Proving Temple's hypothesis for ¹A′, ³A′ and ³A″ in BeHeH⁵⁺ (isosceles triangle with apex angle 90°, R = 0.6 bohr)

Two electrons move in the continuum around fixed nuclei: He and H are each a distance R from Be, at an angle of 90°, where R = 0.6. In atomic units Ĥ = h₁ + h₂ + 1/r₁₂, with h = −∇²/2 − 2/r_He − 4/r_Be − 1/r_H. Energies omit the nuclear repulsion, 4/0.6 + 8/0.6 + 2/0.8485 ≈ 22.357. The point group is Cs, with He at (0.44, 0, 0), Be at (−0.15, −0.12, 0) and H at (−0.27, 0.47, 0). In each of the sectors ¹A′ (totally symmetric), ³A′ and ³A″ (transforming like z), the levels are E₀ ≤ E₁ ≤ …, with each multiplet counted once. How much repulsion must a bound on E₁ keep for Temple's inequality to bound E₀?

Bounds are rounded outwards (lower ones and ρ down, upper ones up). Gaps and widths come from the printed numbers, and the gaps are rounded up.

For a normalized ψ of K symmetrized correlated Gaussians, λ = ⟨Ĥ⟩ is an upper bound and r = (Ĥ − λ)ψ is the residual. If λ < ρ ≤ E₁, then (Ĥ − E₀)(Ĥ − ρ) ≥ 0, which gives Temple's E₀ ≥ λ − ‖r‖²/(ρ − λ). Even with half its kinetic energy, h is certified to stay above −22. So with T the electrons' kinetic energy and any s > 0, Ĥ + c ≥ (T + s)/2 for c = 44 + s/2. Dividing the product by Ĥ + c discounts the residual's short wavelengths, and gives the weighted bound E₀ ≥ λ − μ(ρ + c)/(ρ − λ) for a certified μ ≥ 2⟨r|(T + s)⁻¹|r⟩. Both norms are rounded up far enough to cover the rounding of λ.

The states of h below −1.19 are counted by the eigenvalues above 1 of its Birman–Schwinger kernel. Expanding that in 1950 Sturmians, with a bound on the rest, shows that eigenvalue number 31 is at most 0.925, so there are only 30: 20×a′ + 10×a″. Gaussian orbitals |i⟩ approximate those, and 4×a″ + 8×a′ more, marked °, allow for correlation. Bounds on their residuals prove h ≥ Σ eᵢ|i⟩⟨i| − 1.19(1 − P), where P projects on all 42. These are the main ones used below, with their radius about the centre of charge, their mean inverse distance from each kind of centre (which shows where they sit) and their e:

orbital | √⟨r²⟩ | ⟨1/r_He⟩ | ⟨1/r_Be⟩ | ⟨1/r_H⟩ | e
1a′ | 0.432 | 1.88 | 3.98 | 1.69 | −13.133
2a′ | 0.764 | 2.43 | 1.75 | 1.18 | −6.642
3a′ | 0.883 | 1.20 | 1.48 | 1.92 | −5.643
1a″ | 0.952 | 1.19 | 1.36 | 1.12 | −5.072
4a′ | 1.3 | 0.91 | 1.27 | 0.89 | −4.392
7a′ | 1.8 | 0.83 | 0.76 | 0.67 | −2.736
2a″ | 1.6 | 0.78 | 0.76 | 0.72 | −2.700
3a″ | 1.7 | 0.70 | 0.74 | 0.74 | −2.629
9a′ | 2.1 | 0.61 | 0.69 | 0.77 | −2.544
4a″ | 2.2 | 0.61 | 0.66 | 0.59 | −2.408
7a″ | 3.2 | 0.44 | 0.43 | 0.41 | −1.520
19a′ | 3.7 | 0.36 | 0.40 | 0.43 | −1.453
21a′° | 1.9 | 1.65 | 1.40 | 1.17 | −0.475
22a′° | 2.1 | 0.95 | 1.11 | 1.43 | −0.442
12a″° | 1.6 | 1.38 | 1.33 | 1.22 | −0.218
28a′° | 0.68 | 2.42 | 4.20 | 1.39 | 4.912

Without repulsion a configuration has its bare energy, the sum of its e. A state with an electron outside P is only known to lie above −13.133 − 1.19 = −14.323, a ceiling on every bound from these orbitals. Bazley's projection restores part of the repulsion: by Cauchy–Schwarz, 1/r₁₂ is at least the operator that is (Q r₁₂ Q)⁻¹ on a set Q of configurations and 0 elsewhere, so that replacement lowers every level. A bound is set either by an eigenvalue of the matrix inside Q or by something left outside. Q starts from the lowest two configurations. Each later step adds the lowest one outside if that holds the bound down, and otherwise the one that gains most at that step. The first few give a certificate: with their bare energies D on a diagonal and a rounded matrix M ≥ Q r₁₂ Q, completing squares in D + M⁻¹ − x leaves as many negative ones as there are eigenvalues below x. That is done with the exact M⁻¹ and shown rounded, without terms under 0.0005, and rounding M and x can leave it a little below the table's row for the same configurations. The conclusions use each table's last row, and not these short certificates. Each table also shows how far below λ the two bounds on E₀ fall with that ρ, rounded up.

¹A′ has 28·29/2 (a′⊗a′) + 14·15/2 (a″⊗a″) = 511 configurations. With K = 256 (27 s), λ = −23.8608129, ‖r‖² = 1.17, s = 10, c = 49 and μ = 7.84×10⁻⁶.

added to Q | its bare energy | ρ set by | ρ | ρ − λ | Temple gap | weighted gap
nothing |  | 1a′ 2a′ | −19.775 | 4.0858129 | 0.287 | 0.0000561
(1a′)² | −13.133 − 13.133 = −26.266 | 1a′ 2a′ | −19.775 | 4.0858129 | 0.287 | 0.0000561
1a′ 2a′ | −13.133 − 6.642 = −19.775 | 1a′ 3a′ | −18.776 | 5.0848129 | 0.231 | 0.0000467
1a′ 3a′ | −13.133 − 5.643 = −18.776 | Q's matrix | −18.424 | 5.4368129 | 0.216 | 0.0000441
1a′ 7a′ | −13.133 − 2.736 = −15.869 | Q's matrix | −18.400 | 5.4608129 | 0.215 | 0.0000440
1a′ 28a′° | −13.133 + 4.912 = −8.221 | Q's matrix | −18.375 | 5.4858129 | 0.214 | 0.0000438
1a′ 21a′° | −13.133 − 0.475 = −13.608 | Q's matrix | −18.350 | 5.5108129 | 0.213 | 0.0000437
all 511 |  | Q's matrix | −18.167 | 5.6938129 | 0.206 | 0.0000425

Dropping the repulsion already gives ρ > λ. For the first three, with x = −18.425:

rows of M | rows of M⁻¹, to four decimals | diagonal of D + M⁻¹ − x
0.533  −0.080  −0.050 | 1.9169  0.2021  0.1104 | −5.9241
−0.080  0.756  0.005 | 0.2021  1.3441  0.0039 | −0.0059
−0.050  0.005  0.859 | 0.1104  0.0039  1.1705 | 0.8195

The quadratic form is about −5.924(v₁ − 0.034v₂ − 0.019v₃)² + 0.822(v₃ + 0.009v₂)² + 0.0009v₂². Outside Q nothing is below 1a′ 4a′ at −17.525, so E₁ ≥ −18.425, against the table's −18.424.

³A′ has 28·27/2 (a′⊗a′) + 14·13/2 (a″⊗a″) = 469 configurations. With K = 256 (28 s), λ = −18.51290, ‖r‖² = 1.42, s = 10, c = 49 and μ = 3.62×10⁻⁵.

added to Q | its bare energy | ρ set by | ρ | ρ − λ | Temple gap | weighted gap
nothing |  | 1a′ 3a′ | −18.776 | −0.26310 | no bound | no bound
1a′ 2a′ | −13.133 − 6.642 = −19.775 | Q's matrix | −18.670 | −0.15710 | no bound | no bound
1a′ 3a′ | −13.133 − 5.643 = −18.776 | Q's matrix | −17.743 | 0.76990 | 1.85 | 0.00147
1a′ 9a′ | −13.133 − 2.544 = −15.677 | Q's matrix | −17.721 | 0.79190 | 1.80 | 0.00143
3a′ 4a′ | −5.643 − 4.392 = −10.035 | Q's matrix | −17.708 | 0.80490 | 1.77 | 0.00141
1a′ 22a′° | −13.133 − 0.442 = −13.575 | Q's matrix | −17.701 | 0.81190 | 1.75 | 0.00140
1a′ 19a′ | −13.133 − 1.453 = −14.586 | Q's matrix | −17.690 | 0.82290 | 1.73 | 0.00138
all 469 |  | Q's matrix | −17.615 | 0.89790 | 1.59 | 0.00127

In this order it takes two configurations to lift ρ above λ. For the first three, with x = −17.722:

rows of M | rows of M⁻¹, to four decimals | diagonal of D + M⁻¹ − x
0.906  −0.003  −0.007 | 1.1038  0.0044  0.0044 | −0.9492
−0.003  0.968  −0.222 | 0.0044  1.0604  0.1193 | 0.0064
−0.007  −0.222  1.974 | 0.0044  0.1193  0.5200 | 2.5650

The quadratic form is about 2.565(v₃ + 0.002v₁ + 0.047v₂)² − 0.949(v₁ − 0.004v₂)² + 0.0009v₂². Outside Q nothing is below 1a′ 4a′ at −17.525, so E₁ ≥ −17.722, against the table's −17.721.

³A″ has 28·14 (a′⊗a″) = 392 configurations. With K = 256 (43 s), λ = −17.070499, ‖r‖² = 1.63, s = 10, c = 49 and μ = 3.60×10⁻⁵.

added to Q | its bare energy | ρ set by | ρ | ρ − λ | Temple gap | weighted gap
nothing |  | 1a′ 2a″ | −15.833 | 1.237499 | 1.32 | 0.000965
1a′ 1a″ | −13.133 − 5.072 = −18.205 | 1a′ 2a″ | −15.833 | 1.237499 | 1.32 | 0.000965
1a′ 2a″ | −13.133 − 2.700 = −15.833 | 1a′ 3a″ | −15.762 | 1.308499 | 1.25 | 0.000915
1a′ 3a″ | −13.133 − 2.629 = −15.762 | 1a′ 4a″ | −15.541 | 1.529499 | 1.07 | 0.000788
1a′ 4a″ | −13.133 − 2.408 = −15.541 | Q's matrix | −15.198 | 1.872499 | 0.871 | 0.000650
1a′ 7a″ | −13.133 − 1.520 = −14.653 | Q's matrix | −15.181 | 1.889499 | 0.863 | 0.000645
1a′ 12a″° | −13.133 − 0.218 = −13.351 | Q's matrix | −15.169 | 1.901499 | 0.858 | 0.000641
all 392 |  | Q's matrix | −15.146 | 1.924499 | 0.847 | 0.000634

Dropping the repulsion already gives ρ > λ. For the first three, with x = −15.199:

rows of M | rows of M⁻¹, to four decimals | diagonal of D + M⁻¹ − x
1.007  −0.039  −0.050 | 0.9955  0.0246  0.0306 | −2.0105
−0.039  1.577  0.002 | 0.0246  0.6347  0.0000 | 0.0007
−0.050  0.002  1.627 | 0.0306  0.0000  0.6156 | 0.0526

The quadratic form is about −2.010(v₁ − 0.012v₂ − 0.015v₃)² + 0.0530(v₃ + 0.007v₂)² + 0.0010v₂². Outside Q nothing is below 1a′ 4a″ at −15.541, so E₁ ≥ −15.541.

Below, E₀ is enclosed by λ and the smallest gap. Separate Ritz calculations bound E₁ from above. The width of E₀'s enclosure is given relative to the ionization energy (the ion's ground energy, from a separate trial function, less this level's upper bound: −13.129 + 23.860 = 10.731 for ¹A′, −13.129 + 18.512 = 5.383 for ³A′, −13.129 + 17.070 = 3.941 for ³A″).

sector | leading configurations of E₀ → E₁ (uncertified) | E₀ | width | E₁ | E₁ − E₀
¹A′ | (1a′)² (98%) → 1a′ 2a′ (97%) | [−23.8608554, −23.8608129] | 0.00040% | [−18.167, −18.058] | [5.693, 5.803]
³A′ | 1a′ 2a′ (99%) → 1a′ 3a′ (99%) | [−18.51417, −18.51290] | 0.024% | [−17.615, −17.593] | [0.897, 0.922]
³A″ | 1a′ 1a″ (98%) → 1a′ 2a″ (96%) | [−17.071133, −17.070499] | 0.016% | [−15.146, −15.120] | [1.924, 1.952]

The second Ritz value of ψ's Gaussians, −18.031 in ¹A′, −17.498 in ³A′ and −14.934 in ³A″, is above E₁ and would be a false ρ. The lowest triplet is ³A′, as the same methods give ³A″ ≥ −17.071133.